A one-dimensional cluster A₂B₂C with contact forces

The real line holds two bosons A of mass 3, two bosons B of mass 2 and one particle C of mass 2. H = Σpᵢ²/2mᵢ + Σgᵢⱼδ(xᵢ − xⱼ) over ten pairs (ħ = 1), where g(AA) = 1, g(AB) = −4, g(AC) = −2, g(BB) = 2 and g(BC) = −1. Is A₂B₂C stable, and where is the bottom E of its spectrum?

Decimal bounds, including those on the margin of stability, are rounded outwards (lower ones down, upper ones up). Percentages come from the printed bounds.

A pair of reduced mass μ has the cusp exp(−κ|x|), with κ = −μg: κ(AA) = −1 × 3/2 = −3/2, κ(AB) = 4 × 6/5 = 24/5, κ(AC) = 2 × 6/5 = 12/5, κ(BB) = −2 × 1 = −2 and κ(BC) = 1 × 1 = 1. So AB is bound at −½ × 24/5 × 4 = −48/5, AC is bound at −½ × 12/5 × 2 = −12/5 and BC is bound at −½ × 1 × 1 = −1/2.

Hall–Post: the internal kinetic energy is the sum of the pairs' relative ones with weights (mᵢ + mⱼ)/12, and each weight divides that pair's energy. Dropping the AA and BB repulsion leaves E ≥ −4 × (48/5)/(5/12) − 2 × (12/5)/(5/12) − 2 × (1/2)/(1/3) = −2667/25 = −106.6800.

Barta: E is at least the least Hψ/ψ of any positive ψ. The product ψ of the ten cusps cancels every δ, and decays in each gap at the rate a = Σκ of the pairs spanning it. With vᵢ = −∂ᵢ ln ψ/mᵢ, the 16 orderings up to reflection have
ordering | a | v | Hψ/ψ = −Σ½mv² | probability
AABBC | 21/2, 24, 67/5, 34/5 | −7/2, −9/2, 53/10, 33/10, 17/5 | −9929/100 | 0.0329
AABCB | 21/2, 24, 67/5, 43/5 | −7/2, −9/2, 53/10, 12/5, 43/10 | −10109/100 | 0.0260
AACBB | 21/2, 24, 106/5, 43/5 | −7/2, −9/2, 7/5, 63/10, 43/10 | −10889/100 | 0.0165
ABABC | 21/2, 19/2, 67/5, 34/5 | −7/2, 1/2, −13/10, 33/10, 17/5 | −4361/100 | 0.0832
ABACB | 21/2, 19/2, 67/5, 43/5 | −7/2, 1/2, −13/10, 12/5, 43/10 | −4541/100 | 0.0658
ABBAC | 21/2, 19/2, 25/2, 34/5 | −7/2, 1/2, −3/2, 19/10, 17/5 | −757/20 | 0.0891
ABBCA | 21/2, 19/2, 25/2, 21/2 | −7/2, 1/2, −3/2, 1, 7/2 | −161/4 | 0.0577
ABCAB | 21/2, 19/2, 19/2, 43/5 | −7/2, 1/2, 0, 3/10, 43/10 | −149/4 | 0.0927
ABCBA | 21/2, 19/2, 19/2, 21/2 | −7/2, 1/2, 0, −1/2, 7/2 | −149/4 | 0.0380
ACABB | 21/2, 25/2, 106/5, 43/5 | −7/2, −1, −29/10, 63/10, 43/10 | −9017/100 | 0.0316
ACBAB | 21/2, 25/2, 19/2, 43/5 | −7/2, −1, 3/2, 3/10, 43/10 | −161/4 | 0.0705
BAABC | 43/5, 19/2, 67/5, 34/5 | −43/10, −3/10, −13/10, 33/10, 17/5 | −4361/100 | 0.1015
BAACB | 43/5, 19/2, 67/5, 43/5 | −43/10, −3/10, −13/10, 12/5, 43/10 | −4541/100 | 0.0803
BABAC | 43/5, 19/2, 25/2, 34/5 | −43/10, −3/10, −3/2, 19/10, 17/5 | −757/20 | 0.1088
BACAB | 43/5, 19/2, 19/2, 43/5 | −43/10, −3/10, 0, 3/10, 43/10 | −149/4 | 0.0566
BBAAC | 43/5, 106/5, 25/2, 34/5 | −43/10, −63/10, 29/10, 19/10, 17/5 | −8777/100 | 0.0488
The least value, in AACBB, proves E ≥ −10889/100 = −108.8900. The probabilities go as 1/Πa, halved for ABCBA and BACAB with no separate mirror image, and averaging with their unrounded values gives E ≤ −49.1372.

The v need not be a gradient. Squaring ∂ᵢ + mᵢvᵢ proves E ≥ −max Σ½mv² whenever the separation speeds of two neighbours, before and after their exchange, add up to at least −2g: −2 for AA, 8 for AB, 4 for AC, −4 for BB and 2 for BC. The optimum rounds to this, with v reversed and negated in mirror images.
ordering | v | Σ½mv²
AABBC | −2.38, −3.38, 3.97, 1.97, 2.72 | 52.6734
AABCB | −2.4, −3.4, 3.48, 2, 3.25 | 52.6529
AACBB | −2.26, −3.26, 1.11, 4.59, 2.59 | 52.6111
ABABC | −4.14, −0.8, −0.15, 3.53, 3.7 | 52.53405
ABACB | −4.03, −1.1, 0.02, 2.64, 4.47 | 52.52245
ABBAC | −4.14, 0.31, −1.69, 2.63, 3.67 | 52.50585
ABBCA | −4.2, 0.73, −1.27, 0.97, 3.93 | 52.71405
ABCAB | −4.17, −0.49, −0.08, 1.3, 4.88 | 52.67925
ABCBA | −4.18, 0.24, 0, −0.24, 4.18 | 52.5324
ACABB | −3.09, −1.11, −1.48, 4.99, 2.99 | 52.68005
ACBAB | −3.97, −1.44, 0.15, 1.68, 4.75 | 52.53355
BAABC | −4.92, −0.26, −1.26, 3.72, 3.48 | 52.638
BAACB | −5.1, −0.03, −1.03, 2.24, 4.48 | 52.6907
BABAC | −4.97, −1.42, −0.55, 2.47, 3.94 | 52.70295
BACAB | −5.05, −0.73, 0, 0.73, 5.05 | 52.6037
BBAAC | −3.01, −5.01, 2.12, 1.12, 3.14 | 52.643
In BAABC, for instance, BA has 4.66 + 3.34 = 8 with ABABC, AA has 2 × (−1) = −2, AB has 4.98 + 3.02 = 8 with BABAC and BC has −0.24 + 2.24 = 2 with BAACB. Hence E ≥ −52.71405.

For an upper bound, let the rate in a gap depend freely on the two groups that it separates: a = 11.2 for A–AB₂C, 9 for B–A₂BC, 7 for C–A₂B₂, 21.4 for A₂–B₂C, 11.6 for AB–ABC, 13.5 for AC–AB₂, 19.1 for B₂–A₂C and 13.7 for BC–A₂B.
ordering | probability, rounded to sum to 1 | v | Σ½mv² | contacts Σga
AABBC | 0.0449 | −56/15, −3.4, 3.85, 3.35, 3.5 | 76.54 | 11.2 − 85.6 + 27.4 − 7 = −54
AABCB | 0.0350 | −56/15, −3.4, 3.85, 2.35, 4.5 | 78.84 | 11.2 − 85.6 − 13.7 − 9 = −97.1
AACBB | 0.0251 | −56/15, −3.4, 1.15, 5.05, 4.5 | 85.32 | 11.2 − 42.8 − 19.1 + 18 = −32.7
ABABC | 0.0829 | −56/15, −0.2, −0.7, 3.35, 3.5 | 45.15 | −44.8 − 46.4 − 54.8 − 7 = −153
ABACB | 0.0645 | −56/15, −0.2, −0.7, 2.35, 4.5 | 47.45 | −44.8 − 46.4 − 27.4 − 9 = −127.6
ABBAC | 0.0841 | −56/15, −0.2, −0.95, 13/6, 3.5 | 41.14 | −44.8 + 23.2 − 54 − 14 = −89.6
ABBCA | 0.0526 | −56/15, −0.2, −0.95, 1.15, 56/15 | 44.08 | −44.8 + 23.2 − 13.5 − 22.4 = −57.5
ABCAB | 0.0761 | −56/15, −0.2, 0, 13/15, 4.5 | 42.32 | −44.8 − 11.6 − 23.2 − 36 = −115.6
ABCBA | 0.0306 | −56/15, −0.2, 0, 0.2, 56/15 | 41.89 | −44.8 − 11.6 − 11.6 − 44.8 = −112.8
ACABB | 0.0397 | −56/15, −1.15, −28/15, 5.05, 4.5 | 73.21 | −22.4 − 27 − 76.4 + 18 = −107.8
ACBAB | 0.0654 | −56/15, −1.15, 0.95, 13/15, 4.5 | 44.51 | −22.4 − 13.5 − 46.4 − 36 = −118.3
BAABC | 0.1032 | −4.5, −13/15, −0.7, 3.35, 3.5 | 45.58 | −36 + 11.6 − 54.8 − 7 = −86.2
BAACB | 0.0802 | −4.5, −13/15, −0.7, 2.35, 4.5 | 47.88 | −36 + 11.6 − 27.4 − 9 = −60.8
BABAC | 0.1047 | −4.5, −13/15, −0.95, 13/6, 3.5 | 41.57 | −36 − 46.4 − 54 − 14 = −150.4
BACAB | 0.0474 | −4.5, −13/15, 0, 13/15, 4.5 | 42.75 | −36 − 23.2 − 23.2 − 36 = −118.4
BBAAC | 0.0636 | −4.5, −5.05, 28/15, 13/6, 3.5 | 70.27 | 18 − 76.4 + 13.5 − 14 = −58.9
The unrounded entries give E ≤ −50.6293, and sums of 3, 8 and 24 such functions, with identical particles told apart and then symmetrized, give −50.8784, −51.2918 and −51.4014 (3.7 s).

Against E ≤ −51.4014, relative gaps are 108% for Hall–Post, 112% for Barta and 2.4% for the unrounded v, whose bound is −52.6234 (50 ms). Dropping the AA repulsion lowers that to −56.736. Dropping the BB repulsion lowers that to −59.745. Uncertified, the optimum's multipliers (and the trial state) give probability 0.091 (0.104) to BABAC, 0.097 (0.097) to BAABC and 0.076 (0.083) to ABABC, the trial state's three likeliest orderings, while ⟨δ⟩ is 3.65 (3.99) for AA, 5.65 (5.54) for AB, 4.29 (4.32) for AC, 2.95 (3.21) for BB and 3.63 (3.70) for BC.

The same bound on the fragments gives thresholds of at least −37.9448 for C + A₂B₂, at least −29.3792 for B + A₂BC, at least −24.0646 for AB + ABC, at least −23.3869 for A + AB₂C, at least −19.7517 for BC + A₂B, at least −18.9645 for AC + AB₂, at least −4.5908 for B₂ + A₂C and at least −0.8889 for A₂ + B₂C. So A₂B₂C is stable, by at least 13.4566, or about 26% of |E|.